Band minimum with Rashba spin–orbit coupling and a Zeeman term, in a hexagonal lattice with plane group p6mm

A spin-½ particle in the infinite plane has H = p² + 0.3 p₁σy − 0.3 p₂σx + 0.05 σz + V, where p₁ and p₂ are the components of −i∇ along ∇x and across it (on the side of ∇y), and

V = −0.8 C₁ − C₂
C₁ = cos(2x − y) + cos(x − 2y) + cos(x + y)
C₂ = cos 2x + cos 2y + cos(2x − 2y)

The coordinates are the phases bᵢ·r of the cell's reciprocal basis, so ∇² = ∂x² + ∂x∂y + ∂y², with energies in units of ħ²b₁²/2m. Reciprocal vectors G = (h, j) have integer entries, and |G|² = h² + hj + j². Bound its least energy E₁ over all Bloch vectors.

Bounds are rounded outwards (lower ones down, upper ones up), and squared distances are rounded up. Percentages come from the printed numbers.

Term by term, V ≥ v = −(0.8×3 + 1×3) = −5.4. First bound E₀, the least energy of p² + V, whose eigenfunction is positive and so fully symmetric.

function | t = p² | mean square
f₁ = 1 | 0 | 1
f₂ = cos x + cos y + cos(x − y) | 1 | 3/2
f₃ = cos(2x − y) + cos(x − 2y) + cos(x + y) | 3 | 3/2
f₄ = cos 2x + cos 2y + cos(2x − 2y) | 4 | 3/2
f₅ = cos(3x − 2y) + cos(3x − y) + cos(2x − 3y) + cos(2x + y) + cos(x − 3y) + cos(x + 2y) | 7 | 3
f₆ = cos(4x − 2y) + cos(2x − 4y) + cos(2x + 2y) | 12 | 3/2
f₇ = cos(4x − 3y) + cos(4x − y) + cos(3x − 4y) + cos(3x + y) + cos(x − 4y) + cos(x + 3y) | 13 | 3
f₈ = cos 4x + cos 4y + cos(4x − 4y) | 16 | 3/2

C₁f₁ = f₃
C₂f₁ = f₄
Vf₁ = −0.8 f₃ − f₄
C₁f₄ = f₂ + (1/2) f₅ + (1/2) f₇
C₂f₄ = (3/2) f₁ + f₄ + f₆ + (1/2) f₈
Vf₄ = −1.5 f₁ − 0.8 f₂ − f₄ − 0.4 f₅ − f₆ − 0.4 f₇ − 0.5 f₈

Orthogonal to f₁ and f₄, p² + V ≥ t + v ≥ 1 − 5.4 = −4.4. So E = −4.493 is a lower bound if the Schur complement of p² + V − E on f₁ and f₄ is nonnegative. Each other function lowers that by at most the product of its couplings over t + v − E, which leaves [[a, b], [b, c]], with
a = 4.493 − 0.96/2.093 ≥ 4.0343
c = 11.2395 − 0.96/0.093 − 0.48/6.093 − 1.5/11.093 − 0.48/12.093 − 0.375/15.093 ≥ 0.6383
b = −1.5
As a > 0 and ac ≥ b², E₀ ≥ −4.493. From above, f₁ + u f₄ has energy (−3 u + 4.5 u²)/(1 + 1.5 u²), and u = 0.29 gives E₀ ≤ −0.436. More functions give −1.53600 ≤ E₀ ≤ −1.53599.

Without V the least energy is min [p² − √(0.09 p² + 0.0025)] = −0.05, so E₁ ≥ −5.4500. Multiplying the minimizing spinor plane wave by that eigenfunction gives E₁ ≤ E₀ − 0.05 ≤ −1.5859. Completing squares, H = (p₁ + 0.15σy)² + (p₂ − 0.15σx)² − 0.045 + 0.05σz + V. A gauge field, even a matrix one, can't bring the kinetic energy below that of the spinor's modulus, so this diamagnetic inequality gives E₁ ≥ E₀ − 0.045 − 0.05 ≥ −1.6310. Or give a share s of p² to the spin terms and the rest to V, and add the two parts' least energies. These rows include the best of s = 0.1, 0.2, …, 0.9:

s | spin part ≥ | lattice part ≥ | E₁ ≥
0.1 | −0.2278 | −1.7036 | −1.9314
0.3 | −0.0834 | −2.0846 | −2.1680

V's symmetries, with the spin turned to match and time reversed for each reflection, leave 1/12 of the zone, a triangle with corners Γ = (0, 0), M = (1/2, 0) and K = (1/3, 1/3). Keep 374 spinor waves, and use H ≥ p² − 0.3 |p| − 5.45 on the rest, with |p| ≥ |G| − max |k|, in a Schur complement at energy 0.4, to get a lower matrix. Cut the domain into cells, and let μ be the lower matrix's least eigenvalue at k, which is at most the lowest band there. For any point c, μ − |k − c|² is concave in k, so its least value at the corners bounds the whole cell. With rounded entries, eight triangles give E₁ ≥ −1.6453:

corners | μ there | c | squared distance to c | least difference
Γ, (1/4, 0), (1/12, 1/12) | −1.6288, −1.6284, −1.6286 | (0.12, 0) | 0.0144, 0.0169, 0.0053 | −1.6453
(1/12, 1/12), (1/4, 0), (1/6, 1/6) | −1.6286, −1.6284, −1.6283 | (0.17, 0.08) | 0.0073, 0.0064, 0.0073 | −1.6359
(1/6, 1/6), (1/3, 1/12), (1/4, 1/4) | −1.6283, −1.6281, −1.6280 | (0.25, 0.17) | 0.0073, 0.0073, 0.0064 | −1.6356
(1/4, 0), (1/3, 1/12), (1/6, 1/6) | −1.6284, −1.6281, −1.6283 | (0.25, 0.08) | 0.0064, 0.0073, 0.0073 | −1.6356
(1/4, 0), M, (1/3, 1/12) | −1.6284, −1.6280, −1.6281 | (0.37, 0) | 0.0144, 0.0169, 0.0053 | −1.6449
(1/4, 1/4), (1/3, 1/12), K | −1.6280, −1.6281, −1.6279 | (0.33, 0.21) | 0.0048, 0.0157, 0.0157 | −1.6438
(1/3, 1/12), (5/12, 1/6), K | −1.6281, −1.6279, −1.6279 | (0.33, 0.21) | 0.0157, 0.0057, 0.0157 | −1.6438
(1/3, 1/12), M, (5/12, 1/6) | −1.6281, −1.6280, −1.6279 | (0.42, 0.08) | 0.0073, 0.0064, 0.0073 | −1.6354

Ritz's value at Γ gives E₁ ≤ −1.628753. The slack is the distance to the best upper bound, as a share of E₀ − E₁ ≈ 0.0928. Now bisect the worst cell repeatedly, each half keeping its parent's bound if that is better. Here the corner values and distances aren't rounded.

method | E₁ ≥ | slack | time
diamagnetic | −1.6310 | 2.4% | –
sharing, s = 0.1 | −1.9314 | 326% | –
one triangle | −1.7117 | 89% | 0.2 s
eight triangles | −1.6442 | 17% | 1.7 s
30 triangles | −1.6331 | 4.7% | 6.7 s
120 triangles | −1.62930 | 0.59% | 32 s
500 triangles | −1.628755 | 0.0022% | 130 s

So −1.628755 ≤ E₁ ≤ −1.628753. The spin terms gain between 1.85 and 1.86 times what they do without V. At other couplings:

spin–orbit terms times | E₀ − E₁ | without V | a near-best k
0.5 | [0.0607, 0.0609] | 0.0500 | (0, 0)
1 | [0.0927, 0.0928] | 0.0500 | (0, 0)
1.5 | [0.1456, 0.1466] | 0.0630 | (0, 0)